Casimir inequalities for a spin-(½, ½, ½, ½, 3/2) Heisenberg strip with five sites, one square and one pentagon per cell

Each cell n ∈ ℤ has spins aₙ, bₙ, cₙ, dₙ and fₙ of lengths ½, ½, ½, ½ and 3/2 (ħ = 1), and

H = Σₙ [3 (aₙ·bₙ + cₙ·dₙ + dₙ·bₙ₊₁) + 4 (aₙ·cₙ + bₙ·dₙ + cₙ·fₙ + fₙ·aₙ₊₁)].

Bound the ground-state energy per cell, e, in exact rationals by adding angular momenta.

Bounds and percentage ranges are rounded outwards (lower ends down, upper ends up), but a fraction's decimal after ≈ is rounded to the nearest. The gap and percentages come from the printed bounds.

Averaged over n, let x = ⟨aₙ·bₙ + cₙ·dₙ⟩/2, y = ⟨aₙ·cₙ⟩, z = ⟨bₙ·dₙ⟩, u = ⟨cₙ·fₙ + fₙ·aₙ₊₁⟩/2 and v = ⟨dₙ·bₙ₊₁⟩, so that e = 6x + 4y + 4z + 8u + 3v. A block here is two groups of spins, with one coupling inside each and one between them. The pairs in a group of total length A add up to [A(A + 1) − Σs(s + 1)]/2, and groups of lengths A ≥ B have a scalar product in [−B(A + 1), AB]. A block's lowest level, averaged over its images under the lattice's symmetries, is a linear inequality on the means, and a linear program combines these.

Single bonds give x ≥ −3/4, y ≥ −3/4, z ≥ −3/4, u ≥ −5/4 and v ≥ −3/4, so e ≥ −9/2 − 3 − 3 − 10 − 9/4 = −91/4 = −22.75.

Blocks of three spins:
- a₁·(b₁ + c₁) ≥ −½×(1 + 1), so x + y ≥ −1 (the last optimum had −3/2).
- d₁·(b₁ + c₁) ≥ −½×(1 + 1), so x + z ≥ −1 (was −3/2).
- c₁·(d₁ + f₁) ≥ −½×(2 + 1), so x + u ≥ −3/2 (was −2).
- a₂·(f₁ + c₂) ≥ −½×(2 + 1), so y + u ≥ −3/2 (was −2).
- d₁·(b₁ + b₂) ≥ −½×(1 + 1), so z + v ≥ −1 (was −3/2).
Then e = (1/2)(x + y) + (x + z) + (9/2)(x + u) + (7/2)(y + u) + 3(z + v) ≥ −1/2 − 1 − 27/4 − 21/4 − 3 = −33/2 = −16.5. An optimal point is x = −1/2, y = −1/2, z = −1/2, u = −1, v = −1/2.

Blocks of four spins:
- d₁·(b₁ + c₁ + b₂) ≥ −½×(3/2 + 1), so x + z + v ≥ −5/4 (was −3/2).
Then e = (x + z) + (x + z + v) + 4(x + u) + 4(y + u) + 2(z + v) ≥ −1 − 5/4 − 6 − 6 − 2 = −65/4 = −16.25. An optimal point is x = −1/4, y = −1/4, z = −3/4, u = −5/4, v = −1/4. Such blocks of five or six gain nothing in x, y, z, u and v alone.

Bring in the uncoupled p = ⟨dₙ·fₙ + fₙ·bₙ₊₁⟩/2, which must cancel in the end:
- With d₁ + f₁ of length 1 or 2, 4 c₁·(d₁ + f₁) + d₁·f₁ is at least −4 − 5/4 = −21/4 or −6 + 3/4 = −21/4, so 4x + 4u + p ≥ −21/4.
- With d₁ + b₂ of length 0 or 1, −2 f₁·(d₁ + b₂) + 3 d₁·b₂ is at least 0 − 9/4 = −9/4 or −3 + 3/4 = −9/4, so 3v − 4p ≥ −9/4.
Then e = (7/4)(x + z) + (1/4)(x + z + v) + (4x + 4u + p) + 4(y + u) + 2(z + v) + (1/4)(3v − 4p) ≥ −7/4 − 5/16 − 21/4 − 6 − 2 − 9/16 = −127/8 = −15.875. An optimal point is x = −1/4, y = −11/32, z = −3/4, u = −37/32, v = −1/4, p = 3/8.

Bring in the uncoupled q = ⟨aₙ·dₙ + bₙ·cₙ⟩/2 and r = ⟨aₙ·fₙ + fₙ·cₙ₊₁⟩/2, which must cancel in the end:
- With f₁ + b₂ + c₂ of length ½, 3/2 or 5/2, 5 a₂·(f₁ + b₂ + c₂) + f₁·b₂ + f₁·c₂ + b₂·c₂ is at least −15/4 − 9/4 = −6, −25/4 − 3/4 = −7 or −35/4 + 7/4 = −7, so 5x + 5y + 5u + p + q + r ≥ −7.
- With f₁ + b₂ of length 1 or 2, −4 c₂·(f₁ + b₂) + f₁·b₂ is at least −2 − 5/4 = −13/4 or −4 + 3/4 = −13/4, so p − 4q − 4r ≥ −13/4.
Then e = (2/5)(5x + 5y + 5u + p + q + r) + (4x + 4u + p) + 2(y + u) + (17/8)z + (15/8)(z + v) + (3/8)(3v − 4p) + (1/10)(p − 4q − 4r) ≥ −14/5 − 21/4 − 3 − 51/32 − 15/8 − 27/32 − 13/40 = −251/16 = −15.6875. An optimal point is x = −5/32, y = −1/4, z = −3/4, u = −5/4, v = −1/4, p = 3/8, q = 5/32, r = 3/4.

All two-group blocks of up to six among seven consecutive spins (ordered a₁, b₁, c₁, d₁, f₁, a₂, …), with 19 unknowns, give e ≥ −15.4493 from 16 inequalities, a separate certificate that is not printed. The uncoupled p, q and r were picked with hindsight, by trying subsets of the means in this program's certificate.

From above, take products of blocks in which two groups at full length are coupled to their least total spin. The projection theorem gives the moments, and a bond between blocks has their product. Periods of 1 and 2 cells were searched.
- Single spins, repeated every two cells: point a₁, d₁, f₁, b₂, c₂ up and b₁, c₁, a₂, d₂, f₂ down. Then x = −1/4, y = −1/4, z = −1/4, u = −3/4 and v = 1/4, so e ≤ −35/4 = −8.75.
- Pairs, repeated every two cells: couple b₁ with d₁ to a singlet, so that ⟨b₁·d₁⟩ = −3/4; likewise b₂ with d₂; couple f₁ with a₂ to total spin 1, pointing up, so that ⟨f₁·a₂⟩ = −5/4, ⟨fᶻ₁⟩ = 5/4 and ⟨aᶻ₂⟩ = −1/4; likewise f₂ with c₂, pointing down; point a₁ up and c₁ down. Then x = 0, y = (−1/4 − 1/16)/2 = −5/32, z = −3/4, u = (−2×5/4 − 2×5/8)/4 = −15/16 and v = 0, so e ≤ −89/8 = −11.125.
- Up to five spins, repeated every two cells: couple b₁ with d₁ to a singlet, so that ⟨b₁·d₁⟩ = −3/4; likewise b₂ with d₂; couple f₁ with c₁ + a₂ (spin 1) to total spin ½, pointing down, so that, for example, ⟨c₁·f₁⟩ = −5/4, ⟨fᶻ₁⟩ = −5/6 and ⟨cᶻ₁⟩ = 1/6; likewise f₂ with c₂ + a₃, pointing up. Then x = 0, y = −1/36, z = −3/4, u = −5/4 and v = 0, so e ≤ −118/9 ≈ −13.1111.

Numerically, weighted clusters of 11 spins certify e ≥ −14.387 (0.4 s for the best cluster tried), and a matrix-product state of bond dimension 32 certifies e ≤ −14.139 (2 s). The gap between the rational bounds −15.4493 (from all two-group blocks) and −118/9 is 2.338, about 17% of |e| ≈ 14.139. By the numerical bounds, the rational lower bound's own error is 45 to 57% of that gap.

The matrix-product state has x = −0.143, y = −0.204, z = −0.651, u = −1.179, v = −0.143, p = 0.242, q = 0.117 and r = 0.462 (uncertified). Its excess over −251/16 is the sum of each inequality's slack times its multiplier:

inequality | slack | multiplier | product
5x + 5y + 5u + p + q + r ≥ −7 | 0.191 | 2/5 | 0.076
4x + 4u + p ≥ −21/4 | 0.204 | 1 | 0.204
y + u ≥ −3/2 | 0.117 | 2 | 0.234
z ≥ −3/4 | 0.099 | 17/8 | 0.210
z + v ≥ −1 | 0.206 | 15/8 | 0.386
3v − 4p ≥ −9/4 | 0.853 | 3/8 | 0.320
p − 4q − 4r ≥ −13/4 | 1.176 | 1/10 | 0.118

These products, from the rounded means, add up to 1.548.

With coupling J on the x and v bonds, e = 2Jx + 4y + 4z + 8u + Jv. Keep to coupled pairs. Other blocks then matter too:
- b₂·(d₁ + a₂) ≥ −½×(1 + 1), so x + v ≥ −1.
- a₂·(f₁ + b₂ + c₂) ≥ −½×(5/2 + 1), so x + y + u ≥ −7/4.

J | optimal x, y, z, u, v | e ≥
0 to 4 | −1/4, −1/4, −3/4, −5/4, −1/4 | −14 − (3/4)J
4 to 8 | −1/4, −1/4, −1/4, −5/4, −3/4 | −12 − (5/4)J
8 to 16 | −3/4, −1/4, −1/4, −3/4, −1/4 | −8 − (7/4)J